Weighted clusters for the mixed-spin (1/2, 1) Heisenberg model on the pendant-spin NiAs net, J = (0.5, 1, 1)

Spins 1/2 (A and B sites) and 1 (C and D sites) sit on the infinite NiAs net with one extra site hanging from every site. Its 3D cell has eight sites (A1, A2, B1, B2, C1, C2, D1, D2), and B1(−1,0,0) is B1 shifted by (−1,0,0) cells. Each cell's 16 bonds form three symmetry classes:
class 1, J₁ = 0.5: A1–B1, A1–B1(−1,0,0), A1–B1(0,1,0), A1–B2, A1–B2(1,0,0), A1–B2(0,−1,0), A2–B1, A2–B1(−1,0,0), A2–B1(0,1,0), A2–B2(0,0,1), A2–B2(1,0,1), A2–B2(0,−1,1) (making a connected net)
class 2, J₂ = 1: A1–C2, A2–C1 (to the pendant sites, making dimers)
class 3, J₃ = 1: B1–D2, B2–D1 (to the pendant sites, making dimers)
H = Σ J Sᵢ·Sⱼ counts each bond once, with ħ = 1. Bound the ground-state energy per site, e.

Bounds are rounded outwards (lower ones down, upper ones up). Unless stated otherwise, gaps and percentages come from the printed numbers.

Let c₁, c₂, c₃ be the means of ⟨S·S⟩ over each class. Then e = 0.75 c₁ + 0.25 c₂ + 0.25 c₃. Adding angular momenta shows c₁ + c₃ ≥ −5/4 on a two-arm star (B1, A1, D2) and 2c₁ + c₂ ≥ −3/2 on a three-arm star (A1, B1, B2, C2). Multiplying by 0.25 and 0.25 and summing gives e ≥ −0.6875.

Any state bounds e from above. These repeat a unit along the given cell vectors, perhaps with commuting or disjoint gates on top, so that interval arithmetic can evaluate them on the infinite lattice.
optimized unit | repeated by | e ≤
eight unentangled spins | (1,0,0) (0,1,0) (0,0,1) | −0.4375 + 10⁻⁶
eight spins with 16 commuting gates exp(−iθSᶻSᶻ), one a bond, in local axes | (1,0,0) (0,1,0) (0,0,1) | −0.5692
two 12-site clusters | (1,2,0) (1,1,−1) (1,−1,0) | −0.5656
two 12-site clusters joined by three 4-site gates | (2,1,0) (1,2,0) (0,0,1) | −0.5702

For Anderson's cluster bound, spread one cell's total couplings, 6 for c₁, 2 for c₂ and 2 for c₃, over the matching terms in a cluster, to make an operator W. Averaged over its symmetry copies, ⟨W⟩ = 8e in the ground state, so e ≥ λ/8 for its lowest eigenvalue λ. The weights can be tuned, and other terms added with weights that cancel over equivalent places, since neither changes that average. These are six of 29 clusters tried with tuned weights, each the best trade-off of bound and simplicity in its size range, except IV, picked as a weaker contrast:
I, a class-1 bond with three of its twelve neighbours: A1, B1, A2, C2, D2
II, a class-1 bond with six of its twelve neighbours: A1, B1, C2, B2(1,0,0), B2(0,−1,0), A1(1,0,0), A1(0,−1,0), D2
III, a class-1 bond with eight of its twelve neighbours: A1, B1, A2, C2, D2, B1(−1,0,0), B1(0,1,0), A1(1,0,0), A1(0,−1,0), B2
IV, a class-1 square with six of its 19 neighbours: A1, B1, A2, B1(−1,0,0), C1, C2, B2(0,−1,0), B2(0,−1,1), D2, D2(−1,0,0)
V, a class-1 bond with ten of its twelve neighbours: A1, B1, A2, C2, D2, B1(−1,0,0), B1(0,1,0), B2(1,0,0), B2(0,−1,0), B2, A1(1,0,0), A1(0,−1,0)
VI, a class-1 bond with its twelve neighbours: A1, B1, A2, C2, D2, B1(−1,0,0), B1(0,1,0), B2(1,0,0), B2(0,−1,0), B2, A1(1,0,0), A1(0,−1,0), A2(1,0,0), A2(0,−1,0)

The table has certified lower bounds on e, with the number of free weights in brackets. The gap is from a row's best bound to the best trial state's energy, relative to that energy's magnitude, 0.5702.
cluster | sites | bonds by class | equal weights | tuned weights | added pair terms | added four-site terms | gap | seconds
I | 5 | 2+1+1 | −0.6910 | −0.6801 (1) | −0.6771 (2) | −0.6769 (3) | 19% | <0.1
II | 8 | 7+1+1 | −0.7101 | −0.6336 (3) | −0.6331 (6) | −0.6327 (28) | 11% | 0.4
III | 10 | 9+1+1 | −0.6630 | −0.6213 (5) | −0.6183 (12) | −0.6182 (48) | 8.4% | 2
IV | 10 | 6+2+2 | −0.6357 | −0.6260 (1) | −0.6239 (2) | −0.6239 (3) | 9.4% | 0.5
V | 12 | 13+1+1 | −0.6892 | −0.6145 (7) | −0.6066 (22) | not run | 6.4% | 2
VI | 14 | 15+1+1 | −0.6765 | −0.6106 (8) | −0.6031 (32) | not run | 5.8% | 22
On VI, tuned weights close 62% of the gap from −0.6765 and added pair terms 7.1%.

Number the sites of V from 1 to 12. Each row's terms share its weight evenly.
for | terms | equal weight | mean in a ground state of that W | tuned weight
c₁ | 1–2 | 6/13 | −0.123 | 1.6
c₁ | 1–6, 1–7 | 12/13 | −0.173 | 1.2
c₁ | 1–8, 1–9 | 12/13 | −0.126 | 1.2
c₁ | 1–10 | 6/13 | −0.183 | 0.5
c₁ | 2–3 | 6/13 | −0.138 | 0.6
c₁ | 2–11, 2–12 | 12/13 | −0.121 | 1.3
c₁ | 3–6, 3–7 | 12/13 | −0.482 | −0.2
c₁ | 8–11, 9–12 | 12/13 | −0.684 | −0.2
c₂ | 1–4 | 2 | −0.947 | 2
c₃ | 2–5 | 2 | −0.975 | 2
Equal weights let c₁ be −0.684 on 8–11 but −0.121 on the equivalent 2–11. Tuning gives these two terms the weights −0.10 and 0.65, and both means become −0.228 in a mixture of the tuned W's lowest states. For total Sᶻ = 0, 1, 2, 3, 4, W's lowest levels are −4.9170, −4.9170, −4.9138, −4.9022, −4.8726, and no other sector goes below the least of them. With these rounded weights, interval Cholesky factorization proves W ≥ −4.9171, so e ≥ −0.6147. The table's −0.6145 comes from a separate certificate, with the weights tuned to seven decimals.

That optimum still tells apart operators that the lattice makes equivalent. Added terms equalize the sets (a), (b) and (c) in turn, each the best of up to four tried, using eight of the 15 further free weights.
set | added terms | mean just before its turn | weight
(a) | S·S on 2–6, 2–7 | 0.193 | −0.45
(a) | S·S on 6–7 | 0.250 | 0.15
(a) | S·S on 8–9 | 0.239 | 0.1
(a) | S·S on 8–10, 9–10 | 0.245 | 0.2
(b) | S·S on 2–4 | 0.403 | −0.45
(b) | S·S on 4–6, 4–7 | 0.438 | 0.17
(b) | S·S on 4–8, 4–9 | 0.434 | 0.25
(b) | S·S on 4–10 | 0.441 | 0.03
(c) | S·S on 2–8, 2–9 | 0.178 | −0.32
(c) | S·S on 6–9, 7–8 | 0.221 | 0.11
(c) | S·S on 6–10, 7–10 | 0.215 | 0.21
The ten earlier weights are now 1.22, 1.43, 1.47, 0.77, 0.46, 0.83, −0.11, −0.07, 2, 2. With this rounding, W ≥ −4.8727, so e ≥ −0.6091, a gain of 0.0056. With unrounded weights, the three steps bring 69%, 23% and 8% of the gain. The table's −0.6066 comes from a separate certificate, with all 22 free weights tuned to seven decimals.

The best lower bound is the table's entry for VI with added pair terms, whose certificate isn't printed. So −0.6031 ≤ e ≤ −0.5702, which is 0.1327 to 0.1656 below the unentangled state's −0.4375. Quantum Monte Carlo on 1152 sites at temperature 1/20 gives an uncertified −0.5773 ± 0.0001, 78% of the way from the lower bound to the upper.
uncertified mean | optimum of cluster VI | best trial state | difference × coefficient in e
c₁ | −0.2162 | −0.1700 | 0.0347
c₂ | −0.8818 | −0.8855 | −0.0009
c₃ | −0.8818 | −0.8855 | −0.0009
The last column adds up to 0.0329, which is cluster VI's gap.

Retuning cluster V, without added terms, at other values of J₃ gives these bounds, beside its uncertified means:
J₃ | e ≥ | c₁ | c₂ | c₃
0.25 | −0.4506 | −0.26 | −0.80 | −0.84
0.5 | −0.5039 | −0.25 | −0.83 | −0.87
0.75 | −0.5587 | −0.24 | −0.85 | −0.89
1.25 | −0.6713 | −0.22 | −0.89 | −0.91
1.5 | −0.7288 | −0.21 | −0.91 | −0.93
2 | −0.8456 | −0.19 | −0.93 | −0.94
Used as a trial state at another J₃, the original ground state has energy e + (0.25 c₃)(J₃ − 1), which can't be below that row's bound. Since e ≤ −0.5702, J₃ = 0.25 gives c₃ ≤ (−0.4506 + 0.5702)/(−0.1875) ≤ −0.637.